Is HZnCl linear or bent?

Let ρ be the departure of the H–Zn–Cl angle of HZnCl from 180°, in radians, and model the bend as motion in a whole plane with radius ρ. In cm⁻¹,

H = −7.73∇² + V, V = 6274ρ² − 557ρ⁴ + 167ρ⁶.

V was fitted to CCSD(T)/def2-TZVPP energies along a relaxed scan to ρ = 0.8 (rms error under 0.5 cm⁻¹), and K = 7.73 comes from the mass-weighted length of that path's inner part; the rounded numbers define H. Its levels E(n, ℓ) have n radial nodes and angular momentum ℓ. Bound γ = 1 − 4[E(0,1) − E(0,0)]/[E(1,0) − E(0,0)], which is −1 for a harmonic linear molecule and +1 for a rigidly bent one. All claims are about this model, not about experiment.

Bounds, including derived ones, are rounded outwards (lower ones down, upper ones up). Slacks come from the printed numbers.

V is lowest at 180°, with harmonic quantum 2√(7.73·6274) = 440.4. Put t = ρ². The uncertainty relation in sector ℓ is ⟨−∇²⟩⟨t⟩ ≥ (ℓ + 1)², so a line under V(t) gives a bound. V exceeds its tangent at t = b by (−557 + 334b + 167t)(t − b)², which is nonnegative only for b ≥ 1.66. For ℓ = 0, b = 1.668 gives −0.31 + 2√(7.73·5809.7422), so E(0,0) ≥ 423. For ℓ = 1, b = 1.668 gives −0.31 + 4√(7.73·5809.7422), so E(0,1) ≥ 847. For ℓ = 2, b = 1.67 gives −2.18 + 6√(7.73·5810.8589), so E(0,2) ≥ 1269.

From above, the radial function ρ^p exp(−kt) has ⟨tʲ⟩ = (p + 1)…(p + j)/(2k)ʲ and kinetic energy 2Kk(1 + ℓ²/p), or 2Kk at ℓ = 0. For ℓ = 0, p = 0 and k = 14.2 give kinetic energy 219.53200 and ⟨V⟩ = 220.91549 − 1.38117 + 0.04374, so E(0,0) ≤ 439.1101. For ℓ = 1, p = 1 and k = 14.1 give kinetic energy 435.97200 and ⟨V⟩ = 444.96454 − 4.20250 + 0.17872, so E(0,1) ≤ 876.9128. For ℓ = 2, p = 2 and k = 14.1 give kinetic energy 653.95800 and ⟨V⟩ = 667.44681 − 8.40501 + 0.44681, so E(0,2) ≤ 1313.4467.

Barta's bound, the least local energy Hψ/ψ of a nodeless radial function, can follow the shape of V. The function exp(−9.91117t)(1 + 0.143t)^(−30) has local energy

(439.1 + 125.909t − 1.04033t² + 73.885t³ + 36.3719t⁴ + 3.41498t⁵)/(1 + 0.143t)²,

which dips to 439.10018 at t = 0 and 439.10003 at t = 0.065. The table gives its minimum, checked by Sturm's theorem, and each bound's slack, which is its distance to the opposite bound in the last row of the final table, relative to the zero-point energy 439.1.

ℓ | Barta's function | bound | slack | slack of the tangent | slack from above
0 | exp(−9.91117t)(1 + 0.143t)^(−30) | 439.1000 | 0.0017% | 3.7% | 0.00062%
1 | ρ exp(−12.973t)(1 + 0.577t)^(−2.1) | 876.77 | 0.032% | 6.8% | 0.00076%
2 | ρ² exp(−12.3953t)(1 + 0.346t)^(−5.1) | 1313.4337 | 0.0015% | 10% | 0.0015%

E(1,0) has a node, so Barta's bound does not reach it. Write V = −31.212 + 5828.09ρ² + (10.8 + 167ρ²)(ρ² − 1.7)², and replace the square of R = ρ² − 1.7 by RPR ≤ R², where P projects on N states of the oscillator in front (and likewise for ρR, with ρ times those states), as Bazley and Fox do. That lowers every level and leaves a finite matrix. With Ritz values from above, in N + 2 states:

N | E(0,0) | E(0,1) | E(0,2) | E(1,0) | γ | time
1 | [439.019, 439.108] | [876.70, 876.91] | [1313.09, 1313.45] | [1257, 1313] | [−1.15, −1.00] | 10 ms
2 | [439.10717, 439.10737] | [876.90889, 876.90946] | [1313.4391, 1313.4403] | [1311.81, 1312.18] | [−1.00666, −1.00579] | 10 ms
3 | [439.10736, 439.10737] | [876.90944, 876.90946] | [1313.4402, 1313.4403] | [1312.1731, 1312.1745] | [−1.00582, −1.00581] | 10 ms
4 | [439.10736, 439.10737] | [876.90945, 876.90946] | [1313.4402, 1313.4403] | [1312.1744, 1312.1745] | [−1.00582, −1.00581] | 10 ms

So in this model HZnCl is close to the linear limit. E(1,0) − E(0,2), which is zero for an oscillator, lies in [−1.2659, −1.2657].

Gaps and ratios use the printed bounds unless stated. Intermediate decimals and uncertified values are each rounded from full precision. The verdict uses the row N = 4.